Ground state of 12 particles with the Coulomb repulsion 1/r on a sphere under gravity

12 identical classical particles lie on the sphere ρ² + z² = 1, each with the energy U = 2(1 + z) (ρ is the distance from the z axis). Each of the 66 pairs adds v = 1/r, with r the straight-line distance. Enclose the lowest energy E₀ over all configurations.

Bounds are rounded outwards (lower ones down, upper ones up). Gaps come from the printed bounds.

The tangent in r² at r = 1.48 gives v ≥ 1.0135 − 0.15424r² (rounded outwards). All points lie in a ball of squared radius 1, so Σ_pairs r² ≤ 144, while U ≥ 0, and E₀ ≥ 44.6.

The best of 600 numerical descents (point group C3v), with its particles grouped by place on the meridian, and with distances and energies from the unrounded positions:
particles | ρ | z | azimuths φ (°) | nearest r | ΣU | Σv within
3 | 0.895 | 0.446 | 0 120 240 | 0.949 | 8.6775 | 1.9354
3 | 0.989 | −0.15 | 60 180 300 | 0.884 | 5.1026 | 1.7518
3 | 0.865 | −0.502 | 0 120 240 | 0.838 | 2.9875 | 2.0028
3 | 0.484 | −0.875 | 60 180 300 | 0.838 | 0.7485 | 3.5811
Pairs between rows add 6.8880 (1 with 2), 6.5045 (1 with 3), 5.4863 (1 with 4), 7.6059 (2 with 3), 7.4232 (2 with 4), 9.3011 (3 with 4). The total, verified and rounded up, gives E₀ ≤ 69.997.

Let K(x, x′) = Σ_m K_m(s, s′) cos m(φ − φ′), s being the place on the meridian. If each K_m is a positive semidefinite form in a few functions of s, then Σ_ij K, with i = j included, is a sum of squares. Subtracting it and sharing the one-body terms among the pairs gives E₀ ≥ 66 min [v − 2K(x, x′) + W(x) + W(x′)] with W = [U − K(x, x)]/11. With functions adapted to the trial configuration above, a semidefinite program picks K at sampled positions, and the minimum is then bounded rigorously on small cells that cover all positions. Its dual, the relaxed optimum, is a pair distribution that no configuration need have. The table gives its (uncertified) particle count and mean z in zones cut midway between the rows above. Gaps are relative to 12a|v′(a)| = 13.9, with a = 0.861 the median nearest distance.
functions for m = 0, 1, … | relaxed optimum | lower bound | gap | seconds
4 2 | 0.02 at 0.57, 0.03 at −0.18, 11.93 at −0.4, 0.02 at −0.88 | 63.12 | 49% | 5.1
5 2 2 1 | 1.3 at 0.68, 5.18 at −0.1, 0.46 at −0.44, 5.06 at −0.83 | 67.70 | 17% | 5.0
7 5 3 2 2 | 2.5 at 0.43, 3.77 at −0.13, 2.28 at −0.55, 3.45 at −0.83 | 69.669 | 2.4% | 5.0
9 7 6 4 3 3 2 1 | 3.56 at 0.3, 1.92 at −0.04, 4.19 at −0.55, 2.33 at −0.88 | 69.954 | 0.31% | 7.9
12 10 9 8 7 5 4 4 3 2 | 3.65 at 0.31, 1.9 at −0.08, 4.42 at −0.56, 2.03 at −0.9 | 69.969 | 0.20% | 13

Of the best kernel's gap of 0.028 (with shares from unrounded values), 31% is the trial's Σ_ij K, led by m = 3 (15%) and m = 0 (12%). Passing from sampled positions to whole cells loses 33%, and the rest is pairs above the minimum.

The number n of particles with z > cos(3π/4) ≈ −0.707 is 9 in the trial and 9.92 in the best kernel's relaxed optimum. Adding up the table's zones by their means would give 9.97, but the cut runs through a zone. Once n is fixed, pairs with two, one or no particles there can have separate minima. For n = 9 a new kernel gives 36 × 1.060199 + 27 × 1.060197 + 3 × 1.06024 ≥ 69.973. One more kernel is made for n = 0 to 8 together and one for n = 10 to 12 together (34 s in all), and each n takes the best bound from any kernel, the earlier ones included:
n | E, at least
0 to 5 | 70.006
6 | 69.995
7 | 69.985
8 | 69.975
9 to 10 | 69.973
11 to 12 | 69.974
Bounds above 69.997 rule out all but n = 6 to 12 for a ground state. In all, 69.973 ≤ E₀ ≤ 69.997, a gap of 0.17% against the tangent's 183%.